Frustrating spins 3/2 on a trigonal bipyramid without equatorial bonds

All 5 sites have spin s = 3/2. H = Σ J Sᵢ·Sⱼ over 6 bonds:
J = 2 on 1–5, 2–5, 3–5
J = −1 on 2–4, 3–4
J = x on 1–4
As x rises from 0, bound the first point x* at which the ground state's total spin changes.

Bounds are rounded outwards (lower ones down, upper ones up), and the intercepts and slopes of the states' lines are rounded up. Percentages come from the printed bounds.

Write H = A + xB. For x ≤ 0, Lieb–Mattis applies to the sublattices {1,2,3,4} and {5}, of spins 4×3/2 = 6 and 3/2, so S = 9/2. Let E be the lowest energy with S = 9/2, and F that of the other 7 sectors. Certified diagonalization (<0.1 s) gives, at x = 0:
S | multiplets | energy ≥ | slope ⟨B⟩ ≤
1/2 | 20 | −10.063 | −3.455
3/2 | 34 | −12.614 | −3.588
5/2 | 36 | −15.697 | −2.603
7/2 | 30 | −18.347 | −0.672
9/2 | 20 | −20.758 | 2.146
11/2 | 10 | −12.723 | 2.120
13/2 | 4 | −2.819 | 2.160
15/2 | 1 | 8.999 | 2.251

Split B into solvable pieces:
  S₁·S₄ ≥ −(3/2)×(3/2 + 1) = −3.75
So B ≥ −3.75. By Weyl, F ≥ −18.347 − 3.75x while E's state at x = 0 gives E ≤ −20.757 + 2.146x, so x* ≥ 2.41/5.896 ≥ 0.408.

E and F are concave, so they lie above their chords and below their states' lines ⟨A⟩ + x⟨B⟩. The spin holds while one of E's lines is under F's chords, and has changed once one of F's lines is under E's chords. A coarse scan first finds the spin changed at x = 1, so start there.
x = 1: E ≥ −18.659 with line −20.692 + 2.034x, and F ≥ −19.161 (S = 7/2) with line −18.247 − 0.913x.
  −20.692 + 2.034x minus F's chord is −2.345 at 0 and 0.503 at 1, so x* ≥ 1×2.345/2.848 ≥ 0.823.
  −18.247 − 0.913x minus E's chord is 2.511 at 0 and −0.501 at 1, so x* ≤ 1×2.511/3.012 ≤ 0.834.
x = 0.83: E ≥ −19.007 with line −20.7184 + 2.0622x, and F ≥ −19.0078 (S = 7/2) with line −18.2735 − 0.8846x.
  −20.7184 + 2.0622x minus F's chord is −2.3714 at 0 and 0.001026 at 0.83, so x* ≥ 0.83×2.3714/2.372426 ≥ 0.8296.
  −18.2735 − 0.8846x minus E's chord is 2.4845 at 0 and −0.000718 at 0.83, so x* ≤ 0.83×2.4845/2.485218 ≤ 0.8298.

So 0.8296 ≤ x* ≤ 0.8298. The width is 0.024% of the lower end, and Weyl's bound reached 49% of that end. To first order in x, S = 7/2 would cross at (−18.347 + 20.758)/(2.146 + 0.672) ≈ 0.856. Classical spins start to cant near 0.800. Further diagonalization finds a ground state with S = 7/2 at x = 0.832 and 1; S = 5/2 at x = 1.5, 2 and 3; S = 3/2 at x = 5 and 10.